Onsager's bound for 42 ions in a round harmonic trap

42 classical point ions move in three dimensions: 4 of kind A (charge q = 1, stiffness s = 1), 30 of kind B (charge q = 1, stiffness s = 2) and 8 of kind C (charge q = 2, stiffness s = 8). A pair at distance r has the energy qq′/r, and the trap gives each particle qsρ²/2, where ρ is its distance from the centre. Enclose the lowest energy E₀.

Bounds are rounded outwards (lower ones down, upper ones up). Percentage gaps come from the printed bounds.

Onsager's idea is to smear each charge over a ball of radius a. By Newton's theorem that can only lower the repulsions, and it adds the self-energy 3q²/(5a). The result is a charged fluid, whose energy is convex in its density, so it can't lie below the fluid's equilibrium.

The fluid. A layer that encloses the charge y balances at ρ³ = y/s, and adds (3/2)(sy²)^(1/3) per unit charge, whose integral is 0.9(sy⁵)^(1/3). Stiffer kinds lie inside, with empty gaps between them.
kind | y | ρ | energy
C | 0 to 16 | 0 to 1.26 | 182.87
B | 16 to 46 | 2 to 2.844 | 554.45
A | 46 to 50 | 3.583 to 3.684 | 79.24
The total is 816.56.

Smearing also raises a particle's trap energy by (3/10)qsa². The two costs are least at a³ = q/s, when the ball has the fluid's density, and then total 0.9q²/a. The table uses the unrounded a.
kind | a | cost each | cost in all
A | 1 | 0.9 | 3.60
B | 0.7937 | 1.13393 | 34.02
C | 0.63 | 5.71464 | 45.72
Subtracting 83.34 gives E₀ ≥ 733.22.

The best of 300 numerical descents gives 733.22 ≤ E₀ ≤ 738.97. Its particles lie at these ρ:
kind | fluid | crystal | 2a | median distance to the nearest particle of any kind
A | 3.58–3.68 | 4 at 3.50 | 2.00 | 1.85
B | 2.00–2.84 | 30 at 2.40–2.45 | 1.59 | 1.54
C | 0.00–1.26 | 8 at 0.84–0.86 | 1.26 | 0.99

Overlapping balls account for 3.1% of the gap (uncertified, from unrounded values): 48 BB pairs within 1.59, the closest at 1.52 (under 0.1%) and 16 CC pairs within 1.26, the closest at 0.99 (3.1%). The rest is the smeared crystal's energy above the fluid's. Relative to the correlation energy, 77.59, by which the crystal undercuts the 816.56 of the fluid, the gap is 7.4%. Other shapes, each at its best size, do no better:
smearing | lower bound | gap
hollow spheres | 729.06 | 13%
Gaussian clouds | 730.39 | 11%
balls of one radius, 0.701 | 731.76 | 9.3%

By the virial theorem the trap holds a third of E₀, so in any ground state its energy is between 244.40 and 246.33.